Free energy of a mixed-spin Heisenberg cluster of five sites

Quantum spins a, b, c, e of size 2 and d of size 5/2 have H = ΣJ S·S′ = −(a·e + b·c) + b·d + c·d + d·e. With ħ and Boltzmann's constant 1, bound F = −T ln Z at T = 5.

Bounds are rounded outwards (lower ones down, upper ones up), and the gaps between them come from the printed numbers.

There are 5⁴ × 6 = 3750 states. With X = S(S + 1) = 6 and 35/4, the means mₙ of Hⁿ over them are m₁ = 0, m₂ = ΣJ²XX′/3 = (2×6² + 3×6×(35/4))/3 = 153/2 and, with one triangle, bcd, m₃ = (2/3)ΣΠ(JX) − ΣJ³XX′/6 = (2/3)(−315) − (171/2)/6 = −897/4. Exact integer traces give the next ones as 623071/40, −1970573/16, 770240127/160, −20222423081/320.

Adding angular momenta, −a·e ≥ −4, −b·c ≥ −4 and d·(b + c + e) ≥ −35/2, so H ≥ −51/2. Likewise −a·e ≤ 6, −b·c ≤ 6 and d·(b + c + e) ≤ 15, so H ≤ 27.

Z/3750 is the mean over the spectrum of φ(x) = exp(−(1/5)x), whose derivatives alternate in sign. A Gauss, Radau or Lobatto rule replaces the spectrum by a few weighted nodes with the same first K moments. It fixes none, one or both of those two ends as nodes, and the others are the roots of an orthogonal polynomial. By Hermite's remainder it overestimates Z if it has a node at −51/2, and otherwise underestimates it.
K = 2: Radau gives (2/19) φ(−51/2) + (17/19) φ(3) ≈ 17.265 + 0.491, so F ≥ −55.532.
   Radau gives (162/179) φ(−17/6) + (17/179) φ(27) ≈ 1.595 + 0.0004, so F ≤ −43.483.
K = 3: Lobatto gives 0.066862 φ(−51/2) + 0.8882 φ(113/204) + 0.04493 φ(27) ≈ 10.9668 + 0.7951 + 0.0002, so F ≥ −53.472.
   Gauss, from the roots of 102x² + 299x − 7803, gives 0.417365 φ(−10.334) + 0.582635 φ(7.403) ≈ 3.2970 + 0.1326, so F ≤ −47.309.
K = 4: Radau, from the roots of 254490x² − 795413x − 14844231, gives 0.027055 φ(−51/2) + 0.5397 φ(−6.233) + 0.4332 φ(9.358) ≈ 4.438 + 1.877 + 0.067, so F ≥ −50.415.
   Radau, from the roots of 20730x² + 151439x − 1328942, gives 0.3103214 φ(−12.45317) + 0.6753 φ(5.148) + 0.01437 φ(27) ≈ 3.7452 + 0.2412 + 0.0001, so F ≤ −48.062.
K = 5: Lobatto, from the roots of x² + 0.7720x − 60.49, gives 0.019964 φ(−51/2) + 0.4415 φ(−8.173) + 0.5318 φ(7.401) + 0.006717 φ(27) ≈ 3.275 + 2.264 + 0.121 + 3×10⁻⁵, so F ≥ −49.815.
   Gauss, from the roots of x³ + 6.6553x² − 184.11x − 284.88, gives 0.13884 φ(−16.673) + 0.58444 φ(−1.4854) + 0.2767 φ(11.50) ≈ 3.8968 + 0.7866 + 0.0277, so F ≤ −48.897.
K = 6: Radau, from the roots of x³ − 1.6967x² − 158.00x + 202.29, gives 0.01128 φ(−51/2) + 0.23623 φ(−12.383) + 0.5571 φ(1.276) + 0.1954 φ(12.80) ≈ 1.850 + 2.811 + 0.432 + 0.015, so F ≥ −49.302.
   Radau, from the roots of x³ + 11.638x² − 147.71x − 604.29, gives 0.10281 φ(−17.983) + 0.52749 φ(−3.4356) + 0.3671 φ(9.781) + 0.002619 φ(27) ≈ 3.7499 + 1.0486 + 0.0519 + 1×10⁻⁵, so F ≤ −49.042.

Twenty traces took 7 s. Gaps are relative to −T ln 3750 − F, which is 8.04 at the last row's midpoint, and K = 11 is skipped.
K | F ≥ | F ≤ | gap
6 | −49.302 | −49.042 | 3.2%
7 | −49.236 | −49.160 | 0.95%
8 | −49.195 | −49.176 | 0.24%
9 | −49.1902 | −49.1862 | 0.050%
10 | −49.18803 | −49.18724 | 0.0098%
12 | −49.187771 | −49.187746 | 0.00031%
13 | −49.1877648 | −49.1877610 | 4.7×10⁻⁵%
For the lower bound at K = 6, the bond-by-bond floor −29 gives −49.400, and the floor −25.30 from a certified diagonalization gives −49.297.

The susceptibility has χT = tr M²e^(−H/T)/Z, with M = ΣSᶻ. The same rules bound that trace, on the spectrum weighted by M², and it is divided by the opposite bound on Z. The mean of M² over all states is ΣX/3 = 131/12, that of M²H is (2/9)ΣJXX′ = 19, and higher powers of H give 6477/8, 7247/80, 74393881/480, −775152743/960. With K = 12:
T | F ≥ | F ≤ | χT ≥ | χT ≤
20 | −166.584 | −166.583 | 9.975 | 9.976
10 | −86.374 | −86.373 | 9.207 | 9.208
5 | −49.188 | −49.187 | 8.646 | 8.648
5/2 | −34.182 | −34.172 | 9.39 | 9.47
5/4 | −28.96 | −28.73 | 9.01 | 12.68